Stretching zero-point energy of singlet GeI₂

Consider the 2 bonds of singlet GeI₂, leaving out all other motion: 1 and 2 are Ge–I (2.587 Å, a = 1.28 Å⁻¹). With Δrᵢ a bond's extension and aᵢ its Morse parameter, let xᵢ = aᵢΔrᵢ ∈ ℝ, pᵢ = −i∂/∂xᵢ and yᵢ = 1 − exp(−xᵢ). Wilson's kinetic matrix and B3LYP/def2-TZVPP force constants, rounded and without couplings under 0.4%, give symmetric matrices g and f. In cm⁻¹, H = p·gp + y·fy, with

p·gp = 0.591(p₁² + p₂²) − 0.18p₁p₂,
y·fy = 20600(y₁² + y₂²) + 5300y₁y₂.

Bound its lowest eigenvalue E. All claims are about this model, not about experiment.

Bounds, including any figure marked "at least" or "at most", are rounded outwards (lower ones down, upper ones up); within lower bounds, ε and d·η/2 are rounded up, and the bonds' energies down. The percentages below come from the printed numbers.

Uncoupled, each bond would be a Morse oscillator with energy √(gᵢᵢfᵢᵢ) − gᵢᵢ/4, in all 2·110.191 = 220.382. Since |2gᵢⱼpᵢpⱼ| ≤ ε(gᵢᵢpᵢ² + gⱼⱼpⱼ²) for ε = |gᵢⱼ|/√(gᵢᵢgⱼⱼ), and likewise for f, paying for the cross terms leaves the shares (0.847, 0.847) of the gᵢᵢ and (0.871, 0.871) of the fᵢᵢ. So E ≥ 2·94.64 = 189.28, and with one quantum in bond 1 the next level is at least 377.82.

Completing a square with any vector field F(x) gives p·gp ≥ div F − F·g⁻¹F. Take F = N(y − η) for a matrix N with diagonal d, so that div F = Σdᵢ(1 − yᵢ), and put η = f⁻¹d/2. What remains is a quadratic form, and

E ≥ tr N − d·η/2 whenever f − Nᵀg⁻¹N ⪰ 0.

For N = diag(107.9, 107.9) that matrix has the pivots 433, 23.0, and E ≥ 215.8 − 0.26. The choice N = √(gf) makes the matrix vanish. Its trace is half the sum of the harmonic frequencies 215.9, 221.1, which before their rounding is at least 218.4890. It has d = (109.24, 109.24) and η = (0.00235, 0.00235), whose unrounded values give d·η/2 ≤ 0.2567. A rounded version that passes the test exactly is N = [109.24, −1.32; −1.32, 109.24], which gives 218.223.

From above, take the product of exp(−bᵢ(1 − mᵢ)xᵢ + bᵢyᵢ), with b = (186.7, 186.7) and means ⟨y⟩ = m = (0.00237, 0.00237). Its energy is 110.08 (kinetic) + 110.08 (variances) + 0.26 (m·fm). Ritz's method multiplies it by polynomials in y. Each distance below is to the best opposite bound, 218.234579 or 218.234631, relative to the anharmonic correction 0.2567.

method | bound | distance | time
N diagonal | ≥ 215.54 | 1050% | 20 ms
N full (4 entries) | ≥ 218.2323 | 0.91% | 1 ms
degree 0 (1 function) | ≤ 220.5 | 883% | 10 ms
degree 2 (6 functions) | ≤ 218.261 | 10% | 10 ms
degree 4 (15 functions) | ≤ 218.23499 | 0.16% | 10 ms
degree 6 (28 functions) | ≤ 218.234631 | 0.020% | 10 ms

Temple's inequality, with the variance 0.008106 at degree 6 and the next level's bound 377.82, gives E ≥ 218.234579. That beats the full N. So 218.234579 ≤ E ≤ 218.234631 for singlet GeI₂, and the uncoupled value is too high by at least 2.1.

Relative to the diagonal, bonds 1 and 2 are coupled by −0.152 in g and 0.129 in f, and their y's have correlation −0.140 in the Ritz state. Ignoring it costs at most 2.7 from below (N diagonal) and at most 2.3 from above (a product).

Gaps and ratios use the printed bounds unless stated. Intermediate decimals and uncertified values are each rounded from full precision. The final lower bound is from Temple's inequality. The rounded N that is printed proves less.